Delsarte–Yudin bounds for 44 particles on the sphere S² with the double-Gaussian potential exp(−2.5r²) − 0.5 exp(−7.5r²)

N = 44 classical particles lie on the unit sphere in ℝ³, and r is the chord between two. The energy E sums exp(−2.5r²) − 0.5 exp(−7.5r²) over all 946 pairs, and E₀ is its minimum. Particles may coincide.

Bounds are rounded outwards (lower ones down, upper ones up). Gaps and the slack on the trial come from the printed bounds, and shares of the slack are rounded so that they add up.

Write exp(−2.5r²) − 0.5 exp(−7.5r²) as f(t), with t = x·y = 1 − r²/2. The zonal polynomials of S² are P₁ = t, P₂ = (3t² − 1)/2, P₃ = (5t³ − 3t)/2, P₄ = (35t⁴ − 30t² + 3)/8, P₅ = (63t⁵ − 70t³ + 15t)/8, … By the addition theorem, each structure factor S_k = 1 + (1/22) Σ_pairs P_k(t) is a sum of squares. For h = Σ c_k P_k,
E = 968 c₀ − 22 h(1) + Σ_pairs (f − h) + 22 Σ_(k≥1) c_k S_k,
so E₀ ≥ 968 c₀ − 22 h(1) if h ≤ f and c₁, c₂, … ≥ 0. Numerically f = 0.0833 + 0.193 P₁ + 0.192 P₂ + 0.119 P₃ + 0.0393 P₄ − 0.0107 P₅ − 0.0297 P₆ − 0.0299 P₇ + … The negative P₅ term rules out h = f.

Linear programs find h, and interval arithmetic proves h ≤ f. The dual optimum (uncertified) gives a particle w partners at each contact point t, and its first negative S_k shows the least degree worth trying next.
degree | t (w) with w ≥ 0.01 | f(t) | lower bound | next S_k ≤ −0.002 (k ≤ 30) | seconds
1 | −0.023 (43) | 0.006 | 5.6 | S₂ = −20 | 0.02
2 | −1 (10.7), 0.302 (32.3) | 5×10⁻⁵, 0.03 | 21.6 | S₃ = −22 | 0.03
3 | −0.588 (21.4), 0.538 (21.6) | 0.0004, 0.099 | 47.09 | S₄ = −15 | 0.02
4 | −1 (3.7), −0.442 (18.4), 0.452 (18.2), 1 (2.6) | 5×10⁻⁵, 0.001, 0.064, 0.5 | 55.001 | S₅ = −0.49 | 0.03
5 | −1 (3.7), −0.447 (18.3), 0.447 (18.3), 1 (2.7) | 5×10⁻⁵, 0.001, 0.063, 0.5 | 55.004 | – | 0.03

The best of 300 descents puts the particles on 12 sites, to within r = 0.02: 8 sites holding 4 and 4 sites holding 3. Between sites t runs from −0.998 to 0.534. Its S_k start 0.020, 0.016, 0.010, 0.058, 0.89, 18, 0.25. Its verified energy gives 55.004 ≤ E₀ ≤ 55.350. Random positions average 78.83, so the correlation energy (the amount that the upper bound saves) is 23.48. Relative to the correlation energy, the gap is 212% at degree 1, 144% at 2, 35% at 3, 1.5% at 4 and 1.5% at 5.

A short certificate is exactly
h = 0.068179 + 0.15976 P₁ + 0.15366 P₂ + 0.09022 P₃ + 0.02818 P₄,
with h ≤ f proved on 16 subintervals. It has h(1) = 0.499999 against f(1) = 0.5, so E₀ ≥ 54.997. Its slack on the trial is 0.353. From unrounded values, the S_k supply 51.2% of that, including S₁ (20.3%), S₂ (14.9%), S₃ (5.8%) and S₄ (10.2%). The table shares out the rest, assigning the trial's pairs to the nearest local minimum of f − h.
t | P₁, P₂, P₃, P₄ | f | h | pairs | share of slack
−1 | −1, 1, −1, 1 | 0.000045 | 0.000039 | 80 | 5.1%
−0.442 | −0.442, −0.207, 0.447, −0.191 | 0.000739 | 0.000732 | 401 | 14.4%
0.453 | 0.453, −0.192, −0.447, −0.21 | 0.064757 | 0.064755 | 405 | 29.3%
1 | 1, 1, 1, 1 | 0.500000 | 0.499999 | 60 | under 0.1%

The same h gives E₀ ≥ 0.0340895N² − 0.2499995N for every N.
N | lower | trial's sites × occupancy | upper
42 | 49.633 | 6×4 + 6×3 | 50.026
43 | 52.281 | 7×4 + 5×3 | 52.673
44 | 54.997 | 8×4 + 4×3 | 55.350
45 | 57.781 | 9×4 + 3×3 | 58.110
46 | 60.633 | 10×4 + 2×3 | 60.876

Must particles come close? If all pairs have r ≥ r₀, h ≤ f is only needed there, and degree 30 gives E ≥ 55.059 for r₀ = 0.02, E ≥ 55.344 for r₀ = 0.05 and E ≥ 56.339 for r₀ = 0.1. The last exceeds the upper bound, so every ground state has a pair with r < 0.1.